Raising a lower bound with T1 and T2 operators, a few at a time: two C–N π bonds of cyanoacetylene with its C3–N bond stretched to 1.45 Å

Cyanoacetylene (C₃HN, SMILES C#CC#N, with its heavy atoms numbered from the left), with its C3–N bond stretched from 1.15 to 1.45 Å. It lies along z. We keep 4 electrons in 4 localized RHF/6-31G* orbitals, and freeze the other 22. Filled in the mean field: 1 = πy(C3–N), 2 = πx(C3–N). Empty: 3 = πy*(C3–N), 4 = πx*(C3–N).

Let a_p and b_p remove an up and a down electron from orbital p, and E_pq = a_p†a_q + b_p†b_q. Then H = Σ h_pq E_pq + ½ Σ (pq|rs) (E_pq E_rs − δ_qr E_ps) is defined by these rounded integrals, with h_pq = h_qp and (pq|rs) = (qp|rs) = (rs|pq). Any others are set to zero. That can drop small repulsion integrals, apart from their mean field, which we add to h. With that and the rounding, this H is only a model of the active space. Energies are in millihartree.
h11 = −1738, h22 = −1738, h33 = −1479, h44 = −1479, h13 = 117, h24 = 117
(11|11) = 470, (11|22) = 434, (11|33) = 474, (11|44) = 441, (22|22) = 470, (22|33) = 441, (22|44) = 474, (33|33) = 510, (33|44) = 471, (44|44) = 510
(12|12) = 18, (13|13) = 155, (14|14) = 14, (23|23) = 14, (24|24) = 155, (34|34) = 20
(11|13) = −44, (11|24) = −38, (22|13) = −38, (22|24) = −44, (33|13) = −4, (33|24) = −5, (44|13) = −5, (44|24) = −4
(12|14) = −3, (12|23) = −3, (12|34) = 17, (13|24) = 126, (14|23) = 14

E₀ is the lowest energy of this finite-basis H for N↑ = 2 up and N↓ = 2 down electrons. Write u_p = a_p†a_p and d_p = b_p†b_p for the occupations. ⟨H⟩ is linear in the moments, the expectation values of normal-ordered products, which make up the reduced density matrices (RDMs). As H is real, we can take the state to be real, so that a product and its adjoint have the same moment. We also average every state over exchanging up and down, so that ⟨d1⟩ = ⟨u1⟩ and so on. Minimizing ⟨H⟩ over all values of the moments that meet a chosen set of necessary conditions is a semidefinite program, and gives a lower bound (the variational 2-RDM method, or bootstrap).

The N-representability conditions that we impose are:
- Sum rules: ⟨(N↑ − 2)X⟩ = ⟨(N↓ − 2)X⟩ = 0, where X is 1, a_p†a_q or b_p†b_q.
- The square O†O has ⟨O†O⟩ ≥ 0 for every real combination O of the operators in a chosen basis, so that their moment matrix ⟨A†B⟩ is positive semidefinite. It has a block for each way of changing N↑ and N↓, up to exchanging them: a†a (with b†b and 1), a†b, aa, ba, a†a†, a†b†, a and a†. Complete blocks give the P (pair), Q (hole pair) and G (particle–hole) conditions.

For a cubic operator O, the three-body terms cancel in the anticommutator {O†, O} = O†O + OO†, which we take as its square. So ⟨{O†, O}⟩ ≥ 0 is one more condition on the same moments (Erdahl). Cubic operators in the basis get blocks of their own, with entries ⟨{A†, B}⟩. The blocks are a†aa (with b†ba) and b†aa, which if complete give the T2 condition, and aaa and baa, which give T1. As in the T2′ condition, block a†aa can also take linear operators L′ and L″, through ⟨(O + L′)†(O + L′) + (O + L″)(O + L″)†⟩ ≥ 0. We still write this as ⟨{O†, O}⟩, counting L′ and L″ among O's terms and marking them, as in a1′ and a1″.

This H is small enough to diagonalize, so we do that first. To make a trial state, we take the main kets of the exact lowest state, and optimize and round their amplitudes. This trial state, which we don't normalize, gives an upper bound. In its kets, pq creates the singlet pair a_p†b_q† + a_q†b_p†, and pp creates a_p†b_p†.
ψ = 500|11 22⟩ − 92|11 44⟩ − 92|22 33⟩ + 36|33 44⟩ − 32|13 24⟩ + 24|12 34⟩ − 13|11 33⟩ − 13|22 44⟩ + 6|11 24⟩ + 6|13 22⟩ + 4|13 44⟩ + 4|24 33⟩
Its energy is U ≈ −4413.560, and its correlation energy, counted from its first ket, is 102. The orbitals hold 1.89, 1.89, 0.11 and 0.11 electrons. By the gap we mean U minus the lower bound, and by a gain or loss a rise or fall of the lower bound. We also use E₀ to judge our progress and decide when to stop.

We start with every linear and quadratic operator in the basis. The bound is then −4418.52.

At each step we look for single operators or small groups that would rule out the current minimizer, and shortlist them, mainly by cheap estimates that use ψ. We try each candidate by solving again, and keep the one that raises the bound most per operator. Those that we show or work through are picked afterwards: the winner, and a sample that favours large gains and violations. Choices are made before rounding, and ties or very near ties are broken arbitrarily. Gains, losses and computed bounds follow from the rounded gaps, so a very small gain or loss shows as zero. Moments, matrix entries, weights and other diagnostics are each rounded from unrounded values, so they can disagree in the last digits, or show as zero when small. Numbers are computed in floating point unless they are called proved. Proved bounds are rounded outwards, and the windows between them come from the printed numbers, as do percentages. By the minimizer we mean the optimal moments, taken near their analytic centre if they aren't unique.

The dual solution is a certificate: it writes ⟨H⟩ as the bound plus nonnegative terms, such as weighted squares. A term's slack is its value in ψ, so the slacks add up to the gap and show where the bound, or ψ, falls short. In a tight certificate, an operator's square can therefore have a large weight only if the operator nearly annihilates ψ. A certificate's split into squares isn't unique, so squares that we quote in different places can come from different splits.

Step 1. The gap is 4.96. We try 22 candidates, and show 7.
Slack in each block or other part of the certificate, leaving out any that rounds to zero: a†a 4.4, a†b 0.1, aa 0.1, ba 0.2, a†b† 0.2.
Terms with most slack, taking at most one from each block: the square of a1†a3 + a2†a4 + b1†b3 + b2†b4 + … with weight 158 has 2.5.
Gains from some candidates: b1†a3a1, b2†a4a1, b2†a3a2 and b4†a4a3 → 0.62; b1†a3a1 and b4†a4a3 → 0.09; b1†a4a1, b1†a3a2, b2†a4a2 and b3†a4a3 → 0.62; b3a2a1 and b1a4a1 → 0.11; b4a2a1, b2a4a1, b2a3a2 and b1a4a2 → 0.62; b4a2a1 and b2a3a2 → 0.11; b4a2a1 and b1a4a2 → 0.09.
A larger group can help where its members can't. So when progress is slow, we may also add many of a block's operators at once, and repeatedly drop those that the certificate needs least. Of the groups along the way that are small enough for one step (never over 14) and keep over 15% of the gain that the pruning starts with, we take the one that gains most per operator. Blocks that are hardly violated or lack fewer than four operators are left out. A dash means that the operators added gain too little to be worth pruning, or that pruning left no such group. In block a†aa the pruning starts from only 64 of the missing operators.
block | lowest eigenvalue if complete | missing operators | gain from all | group left by pruning | its gain | per operator
a†aa | −0.0091 | 96 | 3.24 | u1a4, a1†a3a2, u2a4, b1†b4a1, b1†b3a2, b2†b4a2 | 0.68 | 0.11
b†aa | −0.0037 | 24 | 1.44 | b2†a2a1, b3†a3a1, b3†a4a2, b4†a4a1, b4†a3a2 | 1.07 | 0.21
baa | −0.0037 | 24 | 1.44 | b3a3a1, b4a4a1, b4a3a2, b3a4a2, b2a4a3 | 1.07 | 0.21
We keep b3a3a1, b4a4a1, b4a3a2, b3a4a2 and b2a4a3.

Step 2. The gap is 3.89. We try 22 candidates, and show 7.
Gains from some candidates: b1†a2a1 and b3†a4a1 → 0.17; b1†a2a1 and b4†a4a2 → 0.16; b1a3a1 → 0.01; b2a4a1 → 0.02; b3a3a2 and b1a4a3 → 0.17; b1a4a2 → 0.01; b4a4a3 → 0.12.
We again add many operators at once and prune them. In block a†aa the pruning starts from only 64 of the missing operators.
block | lowest eigenvalue if complete | missing operators | gain from all | group left by pruning | its gain | per operator
a†aa | −0.0087 | 96 | 2.17 | u1a2, a1†a3a2, a1†a4a3, a3†a4a1, b1†b4a1, d1a2, b1†b3a4, d2a2, b2†b4a4, d3a4, d4a2, d4a4, a4′, a2″ | 0.40 | 0.029
b†aa | −0.0034 | 24 | 0.37 | b1†a2a1, b3†a4a1 | 0.17 | 0.085
baa | −0.0034 | 19 | 0.37 | b4a2a1, b1a4a2 | 0.14 | 0.070
We keep b4a4a3, which takes three electrons from πy*(C3–N) and πx*(C3–N).

If a square averages to −v at the minimizer, forcing it up to zero should raise the bound by about kv²/2, where k is its stiffness. A new operator often gains more than that, since it allows other squares too. One extra solve gives the stiffness of every square: 1/k = gᵀ(∇²Φ)⁻¹g, where g is the gradient of that average with respect to the independent moments, and Φ = −μ Σ log det is the interior-point solver's barrier, summed over the blocks and scalar inequalities, at the central path's point with μ = gap/200.

Step 3. The gap is 3.77. We try 30 candidates, and show 7.
The minimizer has ⟨u2d4⟩ = 0.0188 (0.0157 in ψ). For A = b4†a4a2 and B = b3†a3a2,
⟨{A†, A}⟩ = ⟨u4⟩ + ⟨u2u4⟩ − ⟨u2d4⟩ − ⟨u4d4⟩ = 0.00347
⟨{A†, B}⟩ = −⟨a3†b4†b3a4⟩ = −0.01026, ⟨{B†, B}⟩ = ⟨u3⟩ + ⟨u2u3⟩ − ⟨u2d3⟩ − ⟨u3d3⟩ = 0.0262
So O = A + 0.4B has ⟨{O†, O}⟩ = −0.00055, against 0.000048 in ψ.
Adding b3†a3a2 and b4†a4a2 would give the enlarged matrix the lowest eigenvalue −0.00049, whose eigenvector's square has stiffness 98000, which suggests a gain of 0.01. They gain 0.03, though neither helps alone.
Other candidates:
add | lowest eigenvector of the enlarged matrix | eigenvalue −v | eigenvector's square in ψ | k | kv²/2 | gain
b1†a2a1, b4†a4a2 | 0.8 b4†a4a2 + 0.6 b1†a2a1 | −0.0021 | 0.00007 | 68000 | 0.15 | 0.13
b3†a4a1, b3†a3a2 | 0.8 b3†a3a2 + 0.5 b3†a4a1 | −0.00036 | 0.000025 | 320000 | 0.02 | 0.05
b4a2a1, b1a4a2 | 0.7 b1a4a2 − 0.6 b4a2a1 + 0.3 b3a3a1 − 0.3 b2a4a3 + … | −0.0025 | 0.00022 | 31000 | 0.10 | 0.14
b4a3a1, b3a3a2, b1a4a3 | 0.8 b1a4a3 − 0.6 b4a3a1 + 0.1 b3a3a2 | −0.0023 | 0.00014 | 61000 | 0.16 | 0.16
b4a3a1, b1a4a3 | 0.8 b4a3a1 − 0.6 b1a4a3 | −0.0021 | 0.00007 | 68000 | 0.15 | 0.13
b2a4a1 | 0.6 b2a4a3 − 0.6 b3a3a1 − 0.4 b4a4a1 + 0.2 b2a4a1 + … | −0.00054 | 0.00032 | 88000 | 0.01 | 0.04
We keep b4a2a1 and b1a4a2. Since b4a2a1 takes an electron from the nearly empty πx*(C3–N), and its adjoint puts an electron into the nearly full πy(C3–N), both nearly annihilate ψ, and its square averages to only 0.0075 there. The new certificate has b4a2a1 in the square of b1a4a2 − 0.76 b4a2a1 − 0.59 b2a4a3 + 0.14 b4a4a1 + …, with weight 57, and its cross terms with b4a2a1 supply −12 of the coefficient −16 of ⟨d4a2†a4⟩ in ⟨H⟩.

Step 4. The gap is 3.63. We try 28 candidates, and show 7.
Slack by part: a†a 2.44, a†b 0.20, ba 0.37, a†b† 0.54, baa 0.08.
Terms with most slack: the square of a1†a3 + b1†b3 + 0.74 a2†a4 + 0.74 b2†b4 + … with weight 196 has 2.3.
Gains from some candidates: b1†a3a2 and b3†a4a3 → 0.05; b3†a3a2 and b4†a3a1 → 0.01; b2a2a1 → 0.03; b1a3a1 → 0.01; b2a4a1 → 0.02; b3a4a1 and b4a4a2 → 0.01; b2a3a2 → 0.02.
We again add many operators at once and prune them. In block a†aa the pruning starts from only 64 of the missing operators.
block | lowest eigenvalue if complete | missing operators | gain from all | group left by pruning | its gain | per operator
a†aa | −0.0066 | 96 | 1.91 | a2†a4a3, a4†a2a1, u4a1, a4†a3a2, b1†b3a1, b1†b3a3, b2†b4a3, b2†b3a4, d3a1, b3†b1a3, b4†b2a1, b4†b2a3, a1′, a1″ | 0.70 | 0.050
b†aa | −0.0022 | 24 | 0.11 | b1†a2a1, b3†a4a1, b4†a3a1 | 0.05 | 0.017
baa | −0.0022 | 16 | 0.11 | b3a3a2, b4a4a2, b1a4a3 | 0.05 | 0.017
We keep a2†a4a3, a4†a2a1, u4a1, a4†a3a2, b1†b3a1, b1†b3a3, b2†b4a3, b2†b3a4, d3a1, b3†b1a3, b4†b2a1, b4†b2a3, a1′ and a1″.

Step 5. The gap is 2.929. We try 42 candidates, and show 7.
Gains from some candidates: u2a1 → 0.086; u2a3 → 0.034; u3a1 → 0.086; d4a1 → 0.090; b1†a4a2 and b2†a3a2 → 0.010; b2a2a1 → 0.031; b1a3a1 → 0.068.
We again add many operators at once and prune them. In block a†aa the pruning starts from only 64 of the missing operators.
block | lowest eigenvalue if complete | missing operators | gain from all | group left by pruning | its gain | per operator
a†aa | −0.0053 | 82 | 1.210 | a2†a4a1, u3a1, b1†b4a2, b1†b2a4 | 0.173 | 0.043
b†aa | −0.0019 | 24 | 0.214 | – | – | –
baa | −0.0019 | 16 | 0.214 | – | – | –
We keep d4a1, which takes two electrons from πy(C3–N) and πx*(C3–N) and puts one into πx*(C3–N).

Step 6. The gap is 2.839. We try 41 candidates, and show 9.
The minimizer has ⟨u2d3⟩ = 0.040 (0.036 in ψ). For A = b2†a3a1 and B = b1†a4a1,
⟨{A†, A}⟩ = ⟨u2⟩ + ⟨u1u3⟩ − ⟨u1d2⟩ − ⟨u2d3⟩ = 0.00125
⟨{A†, B}⟩ = −⟨a1†b3†b4a2⟩ = 0.0070, ⟨{B†, B}⟩ = ⟨u1⟩ + ⟨u1u4⟩ − ⟨u1d1⟩ − ⟨u1d4⟩ = 0.0261
So O = A − 0.3B has ⟨{O†, O}⟩ = −0.00060, against 0.00012 in ψ.
Adding b1†a4a1 and b2†a3a1 would give eigenvalue −0.00057 and stiffness 130000, so we expect 0.021. They gain 0.013, though neither helps alone.
Other candidates:
add | eigenvector | −v | in ψ | k | kv²/2 | gain
u3a1 | 0.5 u3a1 + 0.4 a1″ − 0.4 b3†b1a3 + 0.3 u4a1 + … | −0.00054 | 0.0025 | 120000 | 0.017 | 0.018
b1†b4a4 | 0.7 a1″ + 0.3 d3a1 + 0.3 a4†a3a2 − 0.04 b1†b4a4 + … | −0.0012 | 0.0021 | 90000 | 0.065 | 0.141
b2†b3a2 | 0.6 d3a1 + 0.5 a4†a3a2 − 0.3 b4†b2a3 + 0.1 b2†b3a2 + … | −0.00014 | 0.0015 | 530000 | 0.005 | 0.013
d2a3 | 0.6 d3a1 + 0.4 a1″ + 0.4 a4†a3a2 + 0.013 d2a3 + … | −0.00015 | 0.0019 | 1200000 | 0.014 | 0.035
d3a3 | 0.6 a1″ − 0.6 b3†b1a3 + 0.3 d3a1 − 0.03 d3a3 + … | −0.000041 | 0.0014 | 750000 | 0.001 | 0.006
b3†b2a4 | 0.8 a1″ − 0.3 b3†b2a4 − 0.3 b3†b1a3 + 0.2 d3a1 + … | −0.00051 | 0.0022 | 160000 | 0.021 | 0.039
b1a3a1 | 0.8 b1a3a1 + 0.4 b3a3a1 − 0.3 b3a4a2 − 0.3 b2a4a3 + … | −0.0015 | 0.00016 | 23000 | 0.026 | 0.045
b1a3a2, b2a4a2 | b2a4a2 + 0.3 b1a3a2 | −0.00057 | 0.000029 | 130000 | 0.021 | 0.013
We keep b1†b4a4, which takes two electrons from πx*(C3–N) and puts one into πy(C3–N).

Step 7. The gap is 2.698. We try 58 candidates, and show 9.
The minimizer has ⟨u4⟩ = 0.057 (0.053 in ψ) and ⟨u3⟩ = 0.0561 (0.0530 in ψ). For A = b3a4a2, B = b2a4a3, C = b4a2a1 and D = b2a2a1,
⟨{A†, A}⟩ = 1 − ⟨u2⟩ − ⟨u3⟩ − ⟨u4⟩ + ⟨u2u4⟩ + ⟨u2d3⟩ + ⟨u3d4⟩ = 0.00452
⟨{A†, B}⟩ = ⟨a2†b3†b2a3⟩ = −0.005786, ⟨{B†, B}⟩ = 1 − ⟨u2⟩ − ⟨u3⟩ − ⟨u4⟩ + ⟨u2d3⟩ + ⟨u2d4⟩ + ⟨u3u4⟩ = 0.00813
⟨{A†, C}⟩ = −⟨a1†b4†b3a4⟩ = 0.00167, ⟨{B†, C}⟩ = 0, ⟨{C†, C}⟩ = 1 − ⟨u1⟩ − ⟨u2⟩ − ⟨u4⟩ + ⟨u1u2⟩ + ⟨u1d4⟩ + ⟨u2d4⟩ = 0.0089
⟨{A†, D}⟩ = −⟨a1†b2†b3a4⟩ = 0.0435, ⟨{B†, D}⟩ = ⟨a1†a2†a4a3⟩ = −0.0686, ⟨{C†, D}⟩ = −⟨a2†a4⟩ + ⟨d1a2†a4⟩ + ⟨d2a2†a4⟩ = 0.0161, ⟨{D†, D}⟩ = 1 − ⟨u1⟩ − 2⟨u2⟩ + ⟨u1u2⟩ + ⟨u1d2⟩ + ⟨u2d2⟩ = 0.89
So O = A + 0.93B − 0.2C + 0.03D has ⟨{O†, O}⟩ = −0.00013, against 0.00067 in ψ.
Adding b2a2a1 would give eigenvalue −0.00015 and stiffness 330000, so we expect 0.004. It gains 0.014.
Other candidates:
add | eigenvector | −v | in ψ | k | kv²/2 | gain
a2†a4a1 | 0.5 d3a1 + 0.4 a4†a3a2 + 0.4 a1″ + 0.09 a2†a4a1 + … | −0.00038 | 0.0017 | 440000 | 0.032 | 0.063
d1a3 | 0.6 a1″ + 0.5 d3a1 + 0.3 a4†a3a2 + 0.012 d1a3 + … | −0.00014 | 0.0018 | 1200000 | 0.012 | 0.032
b1†a4a2, b2†a3a2, b3†a4a2 | 0.9 b1†a4a2 + 0.3 b3†a4a2 − 0.2 b2†a3a2 | −0.00081 | 0.000083 | 46000 | 0.015 | 0.008
b1†a4a2, b4†a4a3 | 0.9 b1†a4a2 − 0.3 b4†a4a3 | −0.00050 | 0.000047 | 54000 | 0.007 | 0.004
b3†a3a2, b4†a3a1 | b4†a3a1 − 0.2 b3†a3a2 | −0.00068 | 0.000011 | 65000 | 0.015 | 0.012
b1a3a1 | 0.8 b1a3a1 + 0.3 b3a3a1 − 0.3 b4a4a1 + 0.3 b4a2a1 + … | −0.0011 | 0.00007 | 23000 | 0.014 | 0.027
b2a4a1 | 0.6 b4a3a2 + 0.5 b4a2a1 − 0.5 b3a4a2 − 0.3 b2a4a1 + … | −0.00026 | 0.000055 | 66000 | 0.002 | 0.009
b2a3a2 | 0.6 b3a4a2 − 0.5 b4a3a2 − 0.4 b3a3a1 − 0.2 b2a3a2 + … | −0.00053 | 0.000015 | 46000 | 0.006 | 0.023
We keep a2†a4a1, which takes two electrons from πy(C3–N) and πx*(C3–N) and puts one into πx(C3–N).

Step 8. The gap is 2.635. We try 56 candidates, and show 10.
Terms with most slack: the square of a2†a4 + b2†b4 + 0.85 a1†a3 + 0.85 b1†b3 + … with weight 133 has 1.5; the square of d3a1 + 0.79 a1″ + 0.78 a4†a3a2 − 0.53 b4†b2a3 + … with weight 88 has 0.5.
The minimizer has ⟨u1d4⟩ = 0.041 (0.036 in ψ). For A = b4†a3a1 and B = b1†a2a1,
⟨{A†, A}⟩ = ⟨u4⟩ + ⟨u1u3⟩ − ⟨u1d4⟩ − ⟨u3d4⟩ = 0.00055
⟨{A†, B}⟩ = −⟨a1†b3†b2a4⟩ = 0.0032, ⟨{B†, B}⟩ = ⟨u1⟩ + ⟨u1u2⟩ − ⟨u1d1⟩ − ⟨u1d2⟩ = 0.0085
So O = A − 0.3B has ⟨{O†, O}⟩ = −0.00061, against 0.00010 in ψ.
Adding b1†a2a1 and b4†a3a1 would give eigenvalue −0.00056 and stiffness 92000, so we expect 0.014. They gain 0.012, though neither helps alone.
Other candidates:
add | eigenvector | −v | in ψ | k | kv²/2 | gain
a3†a4a2 | 0.6 d3a1 + 0.4 a4†a3a2 − 0.3 b4†b2a3 + 0.3 a3†a4a2 + … | −0.00017 | 0.00094 | 970000 | 0.014 | 0.030
b1†b2a2 | 0.7 d3a1 + 0.4 a4†a3a2 − 0.3 b3†b1a3 − 0.1 b1†b2a2 + … | −0.00024 | 0.0011 | 480000 | 0.014 | 0.044
d2a1, d3a3 | 0.7 b3†b1a3 − 0.4 a1″ + 0.4 a1′ − 0.3 d2a1 + … | −0.00049 | 0.0015 | 120000 | 0.014 | 0.028
b3†b1a1 | 0.7 b3†b1a3 − 0.5 a1″ − 0.3 b4†b2a3 − 0.014 b3†b1a1 + … | −0.00013 | 0.00085 | 450000 | 0.004 | 0.017
b4†b1a4 | 0.7 a1″ − 0.4 b4†b1a4 + 0.4 u4a1 − 0.3 b3†b1a3 + … | −0.00032 | 0.0018 | 56000 | 0.003 | 0.011
b1†a4a2, b2†a3a2 | b1†a4a2 − 0.2 b2†a3a2 | −0.00087 | 0.000014 | 40000 | 0.015 | 0.007
b1†a4a2, b2†a3a2, b3†a4a2 | 0.9 b1†a4a2 + 0.3 b3†a4a2 − 0.2 b2†a3a2 | −0.0011 | 0.00011 | 44000 | 0.027 | 0.012
b1a3a1 | 0.8 b1a3a1 + 0.4 b3a3a1 + 0.2 b4a2a1 − 0.2 b3a4a2 + … | −0.0012 | 0.00007 | 39000 | 0.028 | 0.035
b2a3a2 | 0.6 b4a3a2 + 0.4 b4a2a1 − 0.4 b3a4a2 + 0.2 b2a3a2 + … | −0.00069 | 0.000044 | 32000 | 0.008 | 0.020
We keep b1†b2a2, which takes two electrons from πx(C3–N) and puts one into πy(C3–N).

Step 9. The gap is 2.591. We try 57 candidates, and show 7.
(a) The minimizer has ⟨u1d4⟩ = 0.041 (0.036 in ψ) and ⟨u1⟩ = 0.943 (0.947 in ψ). For A = b1†a4a2 and B = b2†a3a2,
⟨{A†, A}⟩ = ⟨u1⟩ − ⟨u1d2⟩ − ⟨u1d4⟩ + ⟨u2u4⟩ = −0.0002
⟨{A†, B}⟩ = −⟨a1†b3†b4a2⟩ = 0.0054, ⟨{B†, B}⟩ = ⟨u2⟩ + ⟨u2u3⟩ − ⟨u2d2⟩ − ⟨u2d3⟩ = 0.026
So O = A − 0.2B has ⟨{O†, O}⟩ = −0.0013, against 0.00003 in ψ.
Adding b1†a4a2 and b2†a3a2 would give eigenvalue −0.0013 and stiffness 42000, so we expect 0.035. They gain 0.015, and separately they gain 0.000 and 0.000.
(b) The minimizer has ⟨u1d1⟩ = 0.923 (0.930 in ψ) and ⟨u3⟩ = 0.057 (0.053 in ψ). For A = b1a3a1, B = b2a4a3 and C = b4a4a1,
⟨{A†, A}⟩ = 1 − 2⟨u1⟩ − ⟨u3⟩ + ⟨u1u3⟩ + ⟨u1d1⟩ + ⟨u1d3⟩ = −0.0002
⟨{A†, B}⟩ = −⟨a1†b1†b4a2⟩ = −0.0022, ⟨{B†, B}⟩ = 1 − ⟨u2⟩ − ⟨u3⟩ − ⟨u4⟩ + ⟨u2d3⟩ + ⟨u2d4⟩ + ⟨u3u4⟩ = 0.0078
⟨{A†, C}⟩ = ⟨a1†b3†b4a4⟩ = −0.0011, ⟨{B†, C}⟩ = ⟨a1†b4†b2a3⟩ = 0.0229, ⟨{C†, C}⟩ = 1 − ⟨u1⟩ − 2⟨u4⟩ + ⟨u1u4⟩ + ⟨u1d4⟩ + ⟨u4d4⟩ = 0.069
So O = A + 0.8B − 0.3C has ⟨{O†, O}⟩ = −0.0029, against 0.0012 in ψ.
Adding b1a3a1 would give eigenvalue −0.0025 and stiffness 10000, so we expect 0.031. It gains 0.061.
Gains from other candidates: d1a1 → 0.025; d3a3 → 0.030; b1†a2a1 and b4†a3a1 → 0.006; b1†a4a2, b2†a2a1 and b4†a3a2 → 0.011; b2a3a2 → 0.021.
We keep b1a3a1, which takes three electrons from πy(C3–N) and πy*(C3–N). Since b1a3a1 takes an electron from the nearly empty πy*(C3–N), and its adjoint puts an electron into the nearly full πy(C3–N), both nearly annihilate ψ, and its square averages to only 0.0012 there. The new certificate has b1a3a1 in the square of b1a3a1 + 0.64 b2a4a3 + 0.58 b3a3a1 + 0.58 b4a2a1 + …, with weight 38, and its cross terms with b1a3a1 supply 44 of the coefficient 56 of ⟨a1†b3†b2a4⟩ in ⟨H⟩.

Step 10. The gap is 2.530. We try 51 candidates, and show 9.
Slack by part: a†a 1.57, a†b 0.07, ba 0.05, a†b† 0.23, a†aa 0.58, baa 0.03.
The minimizer has ⟨u2d4⟩ = 0.0176 (0.0157 in ψ) and ⟨u3u4⟩ = 0.0065 (0.0085 in ψ). For A = b2†a4a2 and B = b3†a4a3,
⟨{A†, A}⟩ = ⟨u2⟩ + ⟨u2u4⟩ − ⟨u2d2⟩ − ⟨u2d4⟩ = 0.00438
⟨{A†, B}⟩ = −⟨a2†b3†b2a3⟩ = 0.005962, ⟨{B†, B}⟩ = ⟨u3⟩ + ⟨u3u4⟩ − ⟨u3d3⟩ − ⟨u3d4⟩ = 0.00797
So O = A − 0.74B has ⟨{O†, O}⟩ = −0.000079, against 0.00010 in ψ.
Adding b2†a4a2 and b3†a4a3 would give eigenvalue −0.000054 and stiffness 160000, so we expect less than 0.001. They gain 0.001.
Other candidates:
add | eigenvector | −v | in ψ | k | kv²/2 | gain
u2a1 | 0.7 a1″ − 0.3 b3†b1a3 − 0.3 u2a1 + 0.3 a4†a3a2 + … | −0.00024 | 0.0011 | 1200000 | 0.035 | 0.071
u3a1 | 0.5 u3a1 − 0.5 b3†b1a3 + 0.3 u4a1 + 0.3 a1″ + … | −0.00058 | 0.0023 | 220000 | 0.037 | 0.071
u3a1, b2†b3a2, d2a3 | 0.5 u3a1 − 0.4 b3†b1a3 + 0.4 a1″ + 0.3 u4a1 + … | −0.00093 | 0.0025 | 140000 | 0.061 | 0.134
b1†b4a2 | 0.5 a1″ + 0.5 d3a1 − 0.4 b3†b1a3 + 0.1 b1†b4a2 + … | −0.000089 | 0.0019 | 880000 | 0.003 | 0.016
b1†a3a1, b2†a4a1, b2†a3a2 | 0.8 b1†a3a1 − 0.5 b2†a4a1 − 0.4 b2†a3a2 | −0.00017 | 0.000004 | 68000 | 0.001 | 0.002
b1†a3a2, b2†a4a2 | b2†a4a2 − 0.2 b1†a3a2 | −0.00021 | 0.000012 | 130000 | 0.003 | 0.005
b3†a3a2, b4†a3a1 | b4†a3a1 − 0.2 b3†a3a2 | −0.00028 | 0.000016 | 120000 | 0.005 | 0.006
b2a3a2 | 0.7 b3a3a1 + 0.6 b1a4a2 + 0.2 b2a3a2 − 0.2 b3a4a2 + … | −0.00037 | 0.000014 | 120000 | 0.008 | 0.018
We keep u2a1, which takes two electrons from πy(C3–N) and πx(C3–N) and puts one into πx(C3–N). The new certificate has u2a1 in the square of a1″ − 0.45 b3†b1a3 − 0.39 u2a1 + 0.2 b1†b3a1 + …, with weight 260, and its cross terms with u2a1 supply −41 of the coefficient −152 of ⟨d2a1†a3⟩ in ⟨H⟩.

Step 11. The gap is 2.459. We try 48 candidates, and show 10.
The minimizer has ⟨u1d2⟩ = 0.904 (0.912 in ψ) and ⟨u3⟩ = 0.0563 (0.0530 in ψ). For A = b3a3a1, B = b1a4a2, C = b2a3a2 and D = b4a4a1,
⟨{A†, A}⟩ = 1 − ⟨u1⟩ − 2⟨u3⟩ + ⟨u1u3⟩ + ⟨u1d3⟩ + ⟨u3d3⟩ = 0.00112
⟨{A†, B}⟩ = 0, ⟨{B†, B}⟩ = 1 − ⟨u1⟩ − ⟨u2⟩ − ⟨u4⟩ + ⟨u1d2⟩ + ⟨u1d4⟩ + ⟨u2u4⟩ = 0.00453
⟨{A†, C}⟩ = ⟨a1†b3†b2a2⟩ = −0.00054, ⟨{B†, C}⟩ = ⟨a1†b4†b3a2⟩ = −0.01759, ⟨{C†, C}⟩ = 1 − 2⟨u2⟩ − ⟨u3⟩ + ⟨u2u3⟩ + ⟨u2d2⟩ + ⟨u2d3⟩ = 0.0692
⟨{A†, D}⟩ = ⟨a3†b3†b4a4⟩ = 0.0086, ⟨{B†, D}⟩ = ⟨a1†b2†b1a4⟩ = 0.0014, ⟨{C†, D}⟩ = 0, ⟨{D†, D}⟩ = 1 − ⟨u1⟩ − 2⟨u4⟩ + ⟨u1u4⟩ + ⟨u1d4⟩ + ⟨u4d4⟩ = 0.069
So O = A + B + 0.3C − 0.14D has ⟨{O†, O}⟩ = −0.00045, against 0.00012 in ψ.
Adding b2a3a2 would give eigenvalue −0.00044 and stiffness 61000, so we expect 0.006. It gains 0.011.
Other candidates:
add | eigenvector | −v | in ψ | k | kv²/2 | gain
u1a3 | 0.7 a1″ − 0.5 b3†b1a3 + 0.3 d3a1 + 0.015 u1a3 + … | −0.00018 | 0.0014 | 650000 | 0.011 | 0.046
d1a3 | 0.7 a1″ − 0.5 b3†b1a3 + 0.3 d3a1 + 0.015 d1a3 + … | −0.00018 | 0.0014 | 670000 | 0.011 | 0.048
d2a3 | 0.7 a1″ − 0.4 b3†b1a3 + 0.4 d3a1 + 0.015 d2a3 + … | −0.00019 | 0.0015 | 750000 | 0.014 | 0.055
a3′ | 0.5 a1″ − 0.4 b3†b1a3 + 0.4 b4†b2a3 − 0.07 a3′ + … | −0.00013 | 0.00032 | 600000 | 0.005 | 0.014
a3″ | 0.7 a1″ − 0.5 b3†b1a3 + 0.3 d3a1 + 0.015 a3″ + … | −0.00018 | 0.0014 | 640000 | 0.010 | 0.047
b1†a2a1, b2†a3a1, b3†a4a1 | 0.9 b1†a2a1 − 0.4 b2†a3a1 + 0.3 b3†a4a1 | −0.00013 | 0.00031 | 23000 | <0.001 | 0.000
b1†a2a1, b4†a3a1 | 0.9 b4†a3a1 − 0.3 b1†a2a1 | −0.00017 | 0.000033 | 260000 | 0.004 | 0.003
b1†a3a2, b2†a4a2 | b2†a4a2 − 0.2 b1†a3a2 | −0.000078 | 0.000015 | 160000 | <0.001 | 0.000
b2†a4a2, b3†a4a3 | 0.8 b2†a4a2 − 0.6 b3†a4a3 | −0.000066 | 0.000067 | 180000 | <0.001 | 0.001
We keep d2a3, which takes two electrons from πx(C3–N) and πy*(C3–N) and puts one into πx(C3–N).

At step 3 we also tried adding many operators at once and pruning them, but got no better small group. With 29 operators added, the bound is −4415.964 and the gap is 2.404. We stop here, after trying two more steps and undoing them, because they gain little per operator. The first one's best candidate, b3†b1a1, would gain only 0.021. Adding many operators at once and pruning them gives no better small group.

To judge what completing one block would gain, we can add up kv²/2 over the negative eigenvectors that it would have at the last minimizer:
block | lowest eigenvalue | Σ kv²/2 | gain
a†aa | −0.0055 | 0.81 | 0.685
b†aa | −0.0014 | 0.023 | 0.076
aaa | 0 | 0 | 0.000
baa | −0.0014 | 0.023 | 0.076
Completing every cubic block would leave a gap of 1.719.

Call an orbital full if it holds over 1.5 electrons in ψ, empty if under 0.5, and otherwise half-full. This is what the bound loses when a whole class of operators is taken out of the basis, leaving aside the constant and any linear operators:
takes electrons from | puts them into | operators | loss
full, full | full | 2 | 0.164
empty, full | full | 3 | 0.76
empty, empty | full | 5 | 1.16
full, full | empty | 2 | 0.540
empty, full | empty | 6 | 0.81
empty, full, full | – | 3 | 0.302
empty, empty, full | – | 5 | 0.65
empty, empty, empty | – | 1 | 0.007

The sum-of-squares certificate for the conditions that we chose, rounded to rational numbers and verified in exact arithmetic, proves E₀ ≥ −4415.965. These are some of its main squares:
weight | operator | slack
142 | a2†a4 + b2†b4 + 0.74 a1†a3 + 0.74 b1†b3 + … | 1.44
304 | a1″ − 0.42 b3†b1a3 − 0.39 u2a1 + 0.32 a1′ + … | 0.46
230 | b3a3a1 + 0.23 b4a3a2 + 0.07 b3a4a2 − 0.03 b1a3a1 + … | 0.001
144 | b3a4a2 − 0.38 b1a3a1 + 0.26 b4a4a1 − 0.17 b1a4a2 + … | 0.001
81 | d3a1 + 0.98 a4†a3a2 − 0.62 b4†b2a3 + 0.54 u4a1 + … | 0.18
59 | b2a4a3 + 0.78 b4a3a2 + 0.7 b1a3a1 + 0.29 b4a2a1 + … | 0.004

With the trial state, we have proved −4415.965 ≤ E₀ ≤ −4413.559, a window of 2.406, or 2.4% of ψ's correlation energy. Our earlier diagonalization gave E₀ ≈ −4413.566, so the lower bound is off by 2.399 and the upper by 0.007.